The best order of 5 unequal ions in a linear harmonic trap

5 classical particles move on the x axis: 1 of kind A (charge q = 2, trap energy x²), 3 of kind B (charge q = 4, trap energy 2x²) and 1 of kind C (charge q = 9, trap energy 4.5x²). A pair at distance r adds qq′/r. Find the order in the ground state, and enclose its energy E₀.

Bounds, including the cost of other orders, are rounded outwards (lower ones down, upper ones up) after allowing for numerical error, which can move even a round value, and the closest rival's energy is rounded down and its slack up. Percentages come from the printed bounds.

Clusters first. Write each trap energy as kx²/2. The k total 23, so Lagrange's identity bounds the trap energy below by Σ_pairs kk′r²/46, and each pair can be minimized alone.
pair | number | energy | best r | minimum
AB | 3 | (4/23)r² + 8/r | 2.844 | 4.2196
AC | 1 | (9/23)r² + 18/r | 2.844 | 9.4941
BB | 3 | (8/23)r² + 16/r | 2.844 | 8.4392
BC | 3 | (18/23)r² + 36/r | 2.844 | 18.9882
So E₀ ≥ 104.43. The sum of a triple's three such pair energies has the minimum (certified as below) ABB 18.544 (×3), ACB 34.833 (×3), BBB 28.247 (×1), BCB 50.360 (×3). Each pair lies in 3 triples, and dividing the total by 3 gives E₀ ≥ 113.15. The 5 clusters of 4, divided by 3, give 121.04.

In a fixed order each pair energy is convex in x′ − x, so it lies above its tangent at trial positions, a constant force qq′/r². The particles then decouple. With G the net force on one from the others, minimizing kx²/2 − Gx gives E ≥ E_trial − Σ (kx − G)²/(2k) for that whole order. Take ABCBB at −3.42, −2.09, −0.27, 1.48, 2.94. For each later particle, a row gives the distance, the pair energy and the force on that particle.
A₁ | 1.33, 6.015, 4.523 | 3.15, 5.7143, 1.814 | 4.9, 1.6327, 0.333 | 6.36, 1.2579, 0.198
B₂ | 1.82, 19.7802, 10.868 | 3.57, 4.4818, 1.255 | 5.03, 3.1809, 0.632
C₃ | 1.75, 20.5714, 11.755 | 3.21, 11.215, 3.494
B₄ | 1.46, 10.9589, 7.506
particle | G | kx | slack
A₁ | −6.868 | −6.84 | 0.000196
B₂ | −8.232 | −8.36 | 0.00205
C₃ | −2.567 | −2.43 | 0.00104
B₄ | 5.837 | 5.92 | 0.000861
B₅ | 11.83 | 11.76 | 0.000613
The rows' pair energies sum to 14.6199 + 27.4429 + 31.7864 + 10.9589, and the trap adds 42.4287. The minimum for ABCBB is therefore in [127.2320, 127.2368].

trial for ABCBB | lower | upper | gap/E₀
equal spacing 1.6 from −3.5, matched to the equilibrium | 120.9 | 128.3 | 5.8%
equilibrium rounded to 0.1 | 126.81 | 127.30 | 0.39%
equilibrium rounded to 0.01 | 127.2320 | 127.2368 | 0.0038%
equilibrium rounded to 0.001 | 127.235983 | 127.236000 | 1.3×10⁻⁵%
Measured from the final upper bound, the cluster bounds leave 18%, 11% and 4.9%.

The closest rival, ABBCB, taken at −3.49, −2.19, −0.85, 0.87, 2.83, has the unbalanced forces −0.049, 0.103, 0.108, −0.241, 0.068, so it can't go below its energy less its slack, 127.757 − 0.008 = 127.749. Certifying all 10 orders (up to reflection) at their equilibria, in interval arithmetic, took 0.01 s.
rank | order | spacings | E, at least
1 | ABCBB | 1.33, 1.81, 1.75, 1.47 | 127.235995
2 | ABBCB | 1.31, 1.34, 1.71, 1.97 | 127.756
3 | BACBB | 1.20, 1.50, 1.74, 1.46 | 127.977
4 | ACBBB | 1.84, 1.71, 1.29, 1.43 | 128.59
5 | BABCB | 1.15, 1.06, 1.70, 1.96 | 128.66
6 | BBACB | 1.43, 1.04, 1.41, 1.96 | 128.79
7 | ABBBC | 1.29, 1.31, 1.25, 1.74 | 130.46
8 | BABBC | 1.14, 1.04, 1.24, 1.73 | 131.41
9 | BBBAC | 1.42, 1.25, 1.01, 1.44 | 131.53
10 | BBABC | 1.41, 1.00, 0.99, 1.72 | 131.72
The first equilibrium's energy is at most 127.235996. So 127.235995 ≤ E₀ ≤ 127.235996, and the ground state is ABCBB. Any inequivalent order costs at least 0.52 more, about 0.41% of E₀.